Is there a gap in a qutrit chain with the moves 001 ↔ 112, 011 ↔ 110 and 201 ↔ 210?

Each site of an infinite chain has the states |0⟩, |1⟩, |2⟩, and H = Σhᵢ, where hᵢ acts on 3 consecutive sites as P₁ + P₂ + P₃ + P₄, with orthogonal projectors on
P₁: |001⟩ − |112⟩
P₂: 3|011⟩ − 2|110⟩
P₃: 3|201⟩ − |210⟩
P₄: the span of |012⟩, |111⟩, |120⟩
Bound Δ, the infimum of the positive spectrum over all finite defects and domain walls between zero-energy states.

All bounds are rounded outwards (lower ones down, upper ones up). The percentage width comes from the printed bounds.

The moves conserve the count N(1) − N(2). Up to period 3, the repeating patterns on which no term acts are 0, 2, 01, 02, 12, 002, 022 and 122.

Upper bounds. H maps a finite defect in such patterns only to other shapes and positions of it, and any positive level among these is at least Δ (z is the Bloch phase per step, tried at ±1). A search of hundreds of defects for low levels gave these examples:
- …0101 1 1010… only hops, in steps of 2. On it 13H = 26 − 6z − 6z⁻¹. At z = 1 this is 14/13.
- …222 01 222… and …222 10 222… form a closed class, which stays in place. On it 10H = [[19,−3], [−3,1]]. Here the lowest level is (10 − 3√10)/10 ≤ 0.05132.
- …222 00011 222… belongs to a closed class of 12 shapes, which stays in place. Here the lowest level is at most 0.005401.
- …221221 1 000… reaches more than 1000 shapes. Keeping 3, 10, 40, 200, 1000 of them, always adding the narrowest neighbour (widths up to 3, 5, 7, 10, 13), and minimizing ⟨H²⟩/⟨H⟩, which ignores zero modes, gives Δ ≤ 0.207, 0.0785, 0.00643, 0.00413, 0.00407.

On 4 sites, h₁+h₂ splits the strings on which it acts into connected classes. Those with the lowest nonzero levels are:
0011 0110 1100 1121: [[31,−12,0,−13], [−12,26,−12,0], [0,−12,8,0], [−13,0,0,13]]/26, characteristic polynomial x(x − 1)(338x² − 676x + 149), eigenvalues 0, (26 − 3√42)/26, 1, (26 + 3√42)/26
0111 1101: [[22,−6], [−6,4]]/13, characteristic polynomial 13x² − 26x + 4, eigenvalues (13 − 3√13)/13, (13 + 3√13)/13
1201 1210 (and 1 more with this spectrum): [[19,−3], [−3,1]]/10, characteristic polynomial 10x² − 20x + 1, eigenvalues (10 − 3√10)/10, (10 + 3√10)/10
2011 2101 2110: [[207,−39,−60], [−39,13,0], [−60,0,40]]/130, characteristic polynomial x(130x² − 260x + 49), eigenvalues 0, 0.211, 1.79

On 5 sites, h₁+h₂+h₃ has these lowest classes:
00010 01120 11020: [[13,−13,0], [−13,57,−12], [0,−12,8]]/26, characteristic polynomial 13x³ − 39x² + 19x − 2, eigenvalues 0.148, 0.429, 2.42
the 9 strings connected to 00011: eigenvalues 0.00411, 0.0718, 0.273, 0.404, …
00012 01122 11022: [[39,−13,0], [−13,31,−12], [0,−12,8]]/26, characteristic polynomial (x − 1)(13x² − 26x + 2), eigenvalues (13 − √143)/13, 1, (13 + √143)/13
02012 02102 (and 5 more with this spectrum): [[19,−3], [−3,1]]/10, characteristic polynomial 10x² − 20x + 1, eigenvalues (10 − 3√10)/10, (10 + 3√10)/10
12011 12101 12110: [[337,−39,−60], [−39,13,0], [−60,0,40]]/130, characteristic polynomial 65x³ − 195x² + 51x − 2, eigenvalues 0.0478, 0.237, 2.72
12012 12102 (and 1 more with this spectrum): [[29,−3], [−3,1]]/10, characteristic polynomial 5x² − 15x + 1, eigenvalues (15 − √205)/10, (15 + √205)/10
20001 20112 21012 21102: [[65,−65,0,0], [−65,272,−39,−60], [0,−39,143,0], [0,−60,0,40]]/130, characteristic polynomial 260x⁴ − 1040x³ + 1165x² − 412x + 36, eigenvalues 0.129, 0.425, 1.05, 2.40

Lower bounds. Let εₘ be the least nonzero level of m consecutive terms with open ends. Terms more than 2 apart commute, so their products are ≥ 0, and ‖h‖ ≤ 1. Squaring the block and adding its translates, as Knabe did, then gives Δ ≥ (mεₘ − 2²)/(m − 2), which no length below makes positive. More flexibly, a semidefinite program makes Σᵢⱼhᵢhⱼ/(m − |i − j|) − γΣhᵢ/m + Y⊗1 − 1⊗Y ≥ 0 on the block, where Y acts on the excited states of m − 1 terms, within each class of strings that they connect. Over all translates Y cancels and only distant products are missing, so H² ≥ γH and Δ ≥ γ.
m | largest matrix | εₘ ≥ | in the class of | unknowns in Y | γ | seconds
3 | 9 | 0.00411 | 00011 | 46 | fails (≈ −0.79) | 0.07
4 | 17 | 0.00395 | 200011 | 262 | fails (≈ −0.093) | 0.3
5 | 49 | 0.00349 | 2000011 | 1301 | fails (≈ −0.017) | 2
6 | 135 | 0.00349 | 02000011 | 6775 | 0.00221 | 61

What mattered at m = 6. Each version of that inequality is limited by a worst block state (uncertified), whose products at distance 0, 1, … add up to about the best γ, in units of its energy. With Y = 0 it has 9, 10, 29, 28, 12, 12% of its energy on successive terms (averaged over degenerate states), whereas Y forces equal shares.
version | % of its energy in the leading parts of h | products by distance | γ
Y = 0 | P₂: 55, P₄: 25, P₃: 17, P₁: 3 | 1.000, −0.183, −1.322, 0.119, ≈0, ≈0 | none
no products beyond distance 2 | P₄: 32, P₂: 29, P₃: 27, P₁: 12 | 1.000, −0.497, −0.757 | none
full | P₂: 37, P₃: 27, P₁: 22, P₄: 14 | 1.0000, −0.7389, −0.3021, 0.0358, 0.0056, 0.0018 | 0.00221

So 0.00221 ≤ Δ ≤ 0.00407, a width of 46% of the upper bound.